Random isotopes in a harmonic star lattice: the zero-point energy

Atoms of mass 1 on the infinite star lattice (the 3.12.12 tiling, whose triangles are joined by link bonds) have one displacement x each. A site has 2 triangle bonds and 1 link bond. A bond costs ½K(x_i − x_j)², with K = 10 (triangle) and 1 (link). Independently, with probability 2/3, each atom has its mass multiplied by 1/4.
Bound the quantum ground-state energy per atom, e, with ħ = 1.

Bounds and ranges, including those in percent, are rounded outwards (lower ends down, upper ends up). Gaps and other percentages come from the printed bounds.

Let ξ = 1 or 4 be the factor on an atom's inverse mass, so that ξ_k = ⟨ξᵏ⟩ = 3, 11, 43, 171. With D the force-constant matrix in mass-weighted coordinates, e = ½ tr √D per atom. This is 2.0113 to 2.0114 if every ξ = 1, and 4.0226 to 4.0228 if every ξ = 4. It is jointly concave in the ξ's and, as a trace norm, jointly convex in their square roots. By Jensen's inequality, the uniform crystal with ξ = 3 gives e ≤ 3.484, and that with ξ = 25/9 = ⟨√ξ⟩² gives e ≥ 3.352. The latter is also the energy of two pure domains, up to rounding.

At most μ₀ = 1 mode per atom can have ω > 0. The moments μ_k = tr Dᵏ per atom are sums over closed walks on the atoms. Staying has the weight 21/m, and stepping along a bond −K/m. Using one atom j times brings a factor ξ_j:
μ₁ = 21ξ₁ = 63
μ₂ = 441ξ₂ + 201ξ₁² = 6660
μ₃ = 9261ξ₃ + 12663ξ₁ξ₂ − 2000ξ₁³ = 762102
μ₄ = 194481ξ₄ + 354564ξ₁ξ₃ + 197283ξ₂² − 127200ξ₁²ξ₂ = 90273450

Now 2e sums ω over the modes, and μ_k sums ω²ᵏ. By Hölder's inequality, e ≤ ½√(μ₀μ₁) ≤ 3.9687 and e ≥ ½√(μ₁³/μ₂) ≥ 3.0636. Polynomials that are nonnegative for ω ≥ 0 and have no odd power beyond ω, summed over the modes, do better:
(ω − 4)²(ω − 11)²(ω² + 30ω + 269) = ω⁶ − 318ω⁴ + 46533ω² − 297000ω + 520784 ≥ 0, so 594000e ≤ 520784μ₀ + 46533μ₁ − 318μ₂ + μ₃, or e ≤ 3.5297.
ω(ω − 7)²(ω − 11)²(401ω³ + 14436ω² + 185749ω + 898128) = 401ω⁸ − 142269ω⁶ + 18816351ω⁴ − 1388304995ω² + 5325000912ω ≥ 0, so 10650001824e ≥ 1388304995μ₁ − 18816351μ₂ + 142269μ₃ − 401μ₄, or e ≥ 3.2272.

Such polynomials with n double roots need the moments up to μ_2n, and the best roots are Gauss nodes. The moments are exact, from an expansion in the fluctuations of ξ with the listed number of terms.
n | μ_2n/μ_(2n−1) | terms | e ≥ | e ≤ | gap/upper bound | seconds from n − 1 to n
2 | 118 | 98 | 3.2276 | 3.5219 | 8.4% | 0.004
3 | 122 | 380 | 3.2771 | 3.4235 | 4.3% | 0.004
4 | 123 | 1356 | 3.3097 | 3.3998 | 2.7% | 0.009
5 | 124 | 4708 | 3.3433 | 3.3923 | 1.4% | 0.02
6 | 124 | 16061 | 3.3600 | 3.3906 | 0.90% | 0.06
8 | 125 | 181322 | 3.3712 | 3.3836 | 0.37% | 0.8
10 | 125 | 2010183 | 3.3746 | 3.3825 | 0.23% | 9
In all, 3.3746 ≤ e ≤ 3.3825.

The random mixture lies 0.6% to 1.0% above two pure domains, so zero-point motion strictly favours demixing. At other probabilities, with n = 9:
probability | μ₁ | μ₂ | e ≥ | e ≤ | excess over domains
0.1 | 27.3 | 1442.19 | 2.2176 | 2.2246 | 0.2% to 0.6%
0.25 | 36.75 | 2710.3125 | 2.5282 | 2.5388 | 0.5% to 1.0%
0.5 | 52.5 | 5004.75 | 3.0403 | 3.0509 | 0.7% to 1.2%
0.75 | 68.25 | 7525.3125 | 3.5380 | 3.5467 | 0.5% to 0.8%
0.9 | 77.7 | 9146.19 | 3.8283 | 3.8355 | 0.1% to 0.4%